Order of two Bloch levels at Γ in a tetragonal lattice with space group P4₂/n

A particle in the infinite continuum has H = −∇² + V, with

V = C₁ − C₂
C₁ = cos 2x cos z − cos 2y cos z
C₂ = sin(2x + y) sin z + sin(x − 2y) sin z

The coordinates are the phases bᵢ·r of the cell's reciprocal basis, so ∇² = ∂x² + ∂y² + 1.5∂z², with energies in units of ħ²b₁²/2m. Reciprocal vectors G = (h, j, l) have integer entries, and |G|² = h² + j² + 1.5l².

At Bloch vector k = (0, 0, 0), sector A is even under (x, y, z) → (y, −x + π, −z + π), and odd under (−x, −y, −z). Sector B is even under (y + π, −x, z + π), and odd under (−x, −y, −z). Bound their lowest levels, E_A and E_B, and Δ = E_B − E_A.

Bounds are rounded outwards (lower ones down, upper ones up), and each term in a sum's upper bound is rounded up. Percentages, and bounds on Δ for this V, come from the printed numbers.

Term by term V ≥ −(1×2 + 1×2) = −4, and subdividing the cell proves V ≥ v = −2.46.

Sector A has symmetrized waves of kinetic energy 1, 1.5, 2.5, …, of which nine are needed.

function | kinetic energy t | mean square
f₁ = sin x + sin y | 1 | 1
f₂ = sin x cos z − sin y cos z | 2.5 | 1/2
f₃ = sin x sin y sin z | 3.5 | 1/8
f₄ = cos 2x sin z + cos 2y sin z | 5.5 | 1/2
f₅ = sin(2x + y) cos z − sin(x − 2y) cos z | 6.5 | 1/2
f₆ = sin(2x − y) cos z + sin(x + 2y) cos z | 6.5 | 1/2
f₇ = cos 2x cos 2y sin z | 9.5 | 1/8
f₈ = sin 3x cos z − sin 3y cos z | 10.5 | 1/2
f₉ = cos(3x + y) sin z − cos(x − 3y) sin z | 11.5 | 1/2

C₁f₁ = −(1/2) f₂ + (1/2) f₅ − (1/2) f₆ + (1/2) f₈
C₂f₁ = −f₃ + (1/2) f₄ − f₇ − (1/2) f₉
Vf₁ = −0.5 f₂ + f₃ − 0.5 f₄ + 0.5 f₅ − 0.5 f₆ + f₇ + 0.5 f₈ + 0.5 f₉

So f₁ has energy θ = 1, and squared couplings (after normalization) w₂ = 0.5²/2 = 0.125, w₃ = 1²/8 = 0.125, w₄ = 0.5²/2 = 0.125, w₅ = 0.5²/2 = 0.125, w₆ = 0.5²/2 = 0.125, w₇ = 1²/8 = 0.125, w₈ = 0.5²/2 = 0.125 and w₉ = 0.5²/2 = 0.125. W = V − v is nonnegative with mean 2.46 in f₁, so Cauchy–Schwarz gives W ≥ |Wf₁⟩⟨Wf₁|/⟨f₁, Wf₁⟩ (Aronszajn). This rank-one term lifts the lowest level of −∇² + v from −1.46 to at least E, for any E between that and the next level, −0.96, at which Σ w/(t + v − E) ≤ 2.46²/(E + 1.46) − 2.46. At E = −0.97 the left side is 0.125/1.01 + 0.125/2.01 + 0.125/4.01 + 0.25/5.01 + 0.125/8.01 + 0.125/9.01 + 0.125/10.01 ≤ 0.124 + 0.063 + 0.032 + 0.050 + 0.016 + 0.014 + 0.013 = 0.312 and the right is at least 9.89, so E_A ≥ −0.97. V averages 0 in f₂, so f₁ + u f₂ has energy (1 − 0.5 u + 1.25 u²)/(1 + 0.5 u²), and u = 0.32 gives E_A ≤ 0.93.

Sector B starts at t = 1, 2.5, 3.5, …, of which nine are needed.

function | t | mean square
g₁ = sin x − sin y | 1 | 1
g₂ = sin x cos z + sin y cos z | 2.5 | 1/2
g₃ = cos x cos y sin z | 3.5 | 1/8
g₄ = cos 2x sin z − cos 2y sin z | 5.5 | 1/2
g₅ = sin(2x + y) cos z + sin(x − 2y) cos z | 6.5 | 1/2
g₆ = sin(2x − y) cos z − sin(x + 2y) cos z | 6.5 | 1/2
g₇ = sin 2x sin 2y sin z | 9.5 | 1/8
g₈ = sin 3x cos z + sin 3y cos z | 10.5 | 1/2
g₉ = cos(3x + y) sin z + cos(x − 3y) sin z | 11.5 | 1/2

C₁g₁ = −(1/2) g₂ − (1/2) g₅ + (1/2) g₆ + (1/2) g₈
C₂g₁ = g₃ − (1/2) g₄ − g₇ − (1/2) g₉
Vg₁ = −0.5 g₂ − g₃ + 0.5 g₄ − 0.5 g₅ + 0.5 g₆ + g₇ + 0.5 g₈ + 0.5 g₉

Here θ = 1, and w₂ = 0.5²/2 = 0.125, w₃ = 1²/8 = 0.125, w₄ = 0.5²/2 = 0.125, w₅ = 0.5²/2 = 0.125, w₆ = 0.5²/2 = 0.125, w₇ = 1²/8 = 0.125, w₈ = 0.5²/2 = 0.125 and w₉ = 0.5²/2 = 0.125. Now W has mean 2.46, and E = −0.05 lies between −1.46 and 0.04. The sum is 0.125/0.09 + 0.125/1.09 + 0.125/3.09 + 0.25/4.09 + 0.125/7.09 + 0.125/8.09 + 0.125/9.09 ≤ 1.389 + 0.115 + 0.041 + 0.062 + 0.018 + 0.016 + 0.014 = 1.655, against 2.46²/1.41 − 2.46 ≥ 1.831, so E_B ≥ −0.05. V averages 0 in g₂, so g₁ + u g₂ has energy (1 − 0.5 u + 1.25 u²)/(1 + 0.5 u²), and u = 0.32 gives E_B ≤ 0.93.

So far −0.98 ≤ Δ ≤ 1.9, which leaves the order open. Now let P project on a sector's n functions of least kinetic energy, listed above or not. Ritz's upper bound ignores the rest. Schur's lower bound keeps the couplings to them, but lowers V to −2.46 among them. Aronszajn's lowers W = V + 2.46 ≥ 0 to WP(PWP)⁻¹PW, and also bounds the second level, which Temple's inequality needs.

sector | n | Ritz (upper) | Schur | Aronszajn | Temple | (upper − best lower)/splitting | time
A | 1 | 1.00 | −0.97 | −0.97 | no bound | 4.7×10⁴% | 3 ms
A | 3 | 0.93 | 0.51 | 0.56 | −3.33 | 8842% | 4 ms
A | 7 | 0.85 | 0.72 | 0.72 | −0.62 | 3107% | 4 ms
A | 17 | 0.776 | 0.759 | 0.760 | 0.511 | 382% | 3 ms
A | 38 | 0.76381 | 0.76325 | 0.76326 | 0.74564 | 13% | 8 ms
A | 86 | 0.7633201 | 0.7633171 | 0.7633171 | 0.7631429 | 0.072% | 16 ms
A | 192 | 0.76331734 | 0.76331732 | 0.76331732 | 0.76331680 | 0.00048% | 54 ms
B | 1 | 1.00 | −0.11 | −0.05 | no bound | 2.5×10⁴% | 4 ms
B | 3 | 0.88 | 0.69 | 0.70 | 0.24 | 4301% | 4 ms
B | 7 | 0.85 | 0.71 | 0.72 | 0.42 | 3107% | 3 ms
B | 17 | 0.774 | 0.755 | 0.756 | 0.674 | 430% | 5 ms
B | 39 | 0.75937 | 0.75910 | 0.75911 | 0.75606 | 6.2% | 8 ms
B | 86 | 0.7591360 | 0.7591323 | 0.7591323 | 0.7590628 | 0.088% | 20 ms
B | 192 | 0.75913260 | 0.75913259 | 0.75913259 | 0.75913242 | 0.00024% | 64 ms

Hence −0.00418475 ≤ Δ ≤ −0.00418472, and B is lower. Among all the levels at this k (uncertified), E_A is band 5 and E_B is band 2.

First-order perturbation theory gives Δ = 0, missing the splitting. Second order gives 1 − 0.125/1.5 − 0.125/2.5 − 0.125/4.5 − 0.25/5.5 − 0.125/8.5 − 0.125/9.5 − 0.125/10.5 ≈ 0.75367 for A, which is provably too low, by about 231% of |Δ|. For B it gives 1 − 0.125/1.5 − 0.125/2.5 − 0.125/4.5 − 0.25/5.5 − 0.125/8.5 − 0.125/9.5 − 0.125/10.5 ≈ 0.75367, which is provably too low, by about 131% of |Δ|.

By Hellmann–Feynman, ⟨C⟩ is a level's slope in that term's amplitude. Every term has mean 0 in f₁ and g₁. The means in the converged states are uncertified.

term | mean in state A | in state B
C₁ | −0.27 | −0.27
C₂ | 0.19 | 0.20

Removing any one term leaves a proved |Δ| ≤ 0.000001.